Spin-3/2 Ising model on the square bilayer, with J₁, J₁′, h and D

The infinite square bilayer consists of the integer points (x, y, z) with z = 0 or 1, with metric R² = x² + y² + z². Each site has a doubled spin S = ±1 or ±3, and H = Σ J SᵢSⱼ + Σ D Sᵢ² − Σ h Sᵢ, counting each pair once, with couplings labelled by symmetry class.

class | R² | example | pairs per site
1 | 1 | (0,0,0) to (1,0,0), Δz = 0 | 2
1′ | 1 | (0,0,0) to (0,0,1), Δz = ±1 | 1/2

Bound the ground-state energy per site, E₀, for (J₁, J₁′, h, D) = (5, 3, 58, 4), (4, −3, 13, 3), (−4, −1, 1, 1) and (3, 1, 3, 1).

With spatial averages M = ⟨S⟩, Q = ⟨S²⟩ and C = ⟨SᵢSⱼ⟩, the energy per site is E = 2J₁C₁ + (1/2)J₁′C₁′ − hM + DQ. An inequality that holds in every state of a small cluster can be averaged over all the cluster's symmetry images. That makes it a linear constraint on these moments in any configuration, periodic or not. Below, a, b, c, … are the values on a cluster's sites, in order, and brackets give the classes of their pairs. Each step adds a constraint that the last optimum violates, and minimizes E again. The steps were picked from a wider search, with the final certificate known.

For (5, 3, 58, 4), E = −58M + 4Q + 10C₁ + (3/2)C₁′. Term by term, E ≥ −547/2 at the moments (M, Q, C₁, C₁′) = (3, 1, −9, −9).
On the site a (0,0,0), ⟨(a−2)²⟩ = 4 − 4M + Q ≥ 1, as the sum is odd, so L₁ = 3 − 4M + Q ≥ 0. It was −8 at the last optimum; now linear programming gives E ≥ −483/2 at (3, 9, −9, −9).
On (0,0,0), (1,0,0) [in class 1], (a+b−3)² ≥ 1 gives L₂ = 4 − 6M + Q + C₁ ≥ 0. It was −14; now E ≥ −637/6 at (2/3, 9, −9, −9).
On (0,0,0), (0,0,1) [in class 1′], (a+b−1)² ≥ 1 gives L₃ = −2M + Q + C₁′ ≥ 0. It was −4/3; now E ≥ −625/6 at (2/3, 9, −9, −23/3).
On the sites of L₂, (a+b−1)² ≥ 1 gives L₄ = −2M + Q + C₁ ≥ 0. It was −4/3; now E ≥ −205/2 at (1, 9, −7, −7).
On the sites of L₂, −3a − 3b + ab ≥ −9 in all 4² states, so L₅ = 9 − 6M + C₁ ≥ 0. It was −4; now E ≥ −145/2 at (1, 5, −3, −3).
The certificate is E + 145/2 = (5/4)L₂ + (3/2)L₃ + (5/4)L₄ + (15/2)L₅, in which no term is negative. From above, a search of periodic cells suggests S = +3 where x + y + z ≡ 0 mod 2; otherwise S = −1 (4-site cell). Per cell SᵢSⱼ sums to −24 over 8 and −6 over 2 pairs, which matches the optimum, so E₀ = −145/2.
Relative to the ordering energy (a uniformly random configuration’s energy minus this one’s), 20 + 145/2 = 185/2, the gap went 217%, 183%, 36%, 34%, 32%, 0, and dropping one constraint reopens it to 2.7% (L₂), 9.7% (L₃), 5.4% (L₄) or 32% (L₅). For general couplings the multipliers are (h + 4D − 12J₁ − 3J₁′)/4 on L₂, J₁′/2 on L₃, (12J₁ + J₁′ − h)/4 on L₄ and (4J₁ + J₁′ − 2D)/2 on L₅. Varying h alone, the proof holds for 53 ≤ h ≤ 63. Below 53 the structure is beaten by S = −3 where x + y + z ≡ 0 mod 2; otherwise S = +3 (4-site cell), with moments (0, 9, −9, −9).

For (4, −3, 13, 3), E = −13M + 3Q + 8C₁ − (3/2)C₁′. With L₁ to L₅, E ≥ −117/2 at (0, 9, −9, 9).
The certificate is E + 117/2 = (13/2)L₄ + (7/2)(9 − Q) + (3/2)(9 + C₁) + (3/2)(9 − C₁′). Take S = −3 where x + y ≡ 0 mod 2; otherwise S = +3 (4-site cell). Per cell SᵢSⱼ sums to −72 over 8 and 18 over 2 pairs, which matches the optimum, so E₀ = −117/2.
Relative to the ordering energy, 15 + 117/2 = 147/2, dropping one constraint reopens the gap to 21% (L₄). The simpler choice of S = +3 everywhere has moments (3, 9, 9, 9), so the certificate's nonzero terms are L₄ = 12 and 9 + C₁ = 18, and it lies (13/2)·12 + (3/2)·18 = 105 above the lower bound.

For (−4, −1, 1, 1), E = −M + Q − 8C₁ − (1/2)C₁′. With L₁ to L₅, E ≥ −153/2 at (1, 1, 9, 9).
On the sites of L₂, (a−b+1)² ≥ 1 gives L₆ = Q − C₁ ≥ 0. It was −8; now E ≥ −141/2 at (3, 9, 9, 9).
The certificate is E + 141/2 = L₆ + (3 − M) + 7(9 − C₁) + (1/2)(9 − C₁′). Take S = +3 everywhere. Per cell SᵢSⱼ sums to 36 over 4 and 9 over 1 pairs, which matches the optimum, so E₀ = −141/2.
Relative to the ordering energy, 5 + 141/2 = 151/2, the gap went 7.9%, 0, and dropping one constraint reopens it to 7.9% (L₆). As Q = 9 + L₆ − (9 − C₁), and Q ≤ 9 always, any configuration within ε of E₀ has 9 − (1/7)ε ≤ Q ≤ 9.

For (3, 1, 3, 1), E = −3M + Q + 6C₁ + (1/2)C₁′. With L₁ to L₆, E ≥ −99/2 at (0, 9, −9, −9).
The certificate is E + 99/2 = (1/2)L₃ + L₄ + (1/2)(9 − Q) + 5(9 + C₁). Take S = −3 where x + y + z ≡ 0 mod 2; otherwise S = +3 (4-site cell). Per cell SᵢSⱼ sums to −72 over 8 and −18 over 2 pairs, which matches the optimum, so E₀ = −99/2.
Relative to the ordering energy, 5 + 99/2 = 109/2, dropping one constraint reopens the gap to 4.9% (L₄). Dropping just L₃ costs nothing. For general couplings the multipliers are J₁′/2 on L₃, (h − J₁′)/2 on L₄, (h − 2D)/2 on (9 − Q) and (4J₁ + J₁′ − h)/2 on (9 + C₁). Varying h alone, the proof holds for 2 ≤ h ≤ 13.

The searches whose results were kept took 0.08 s.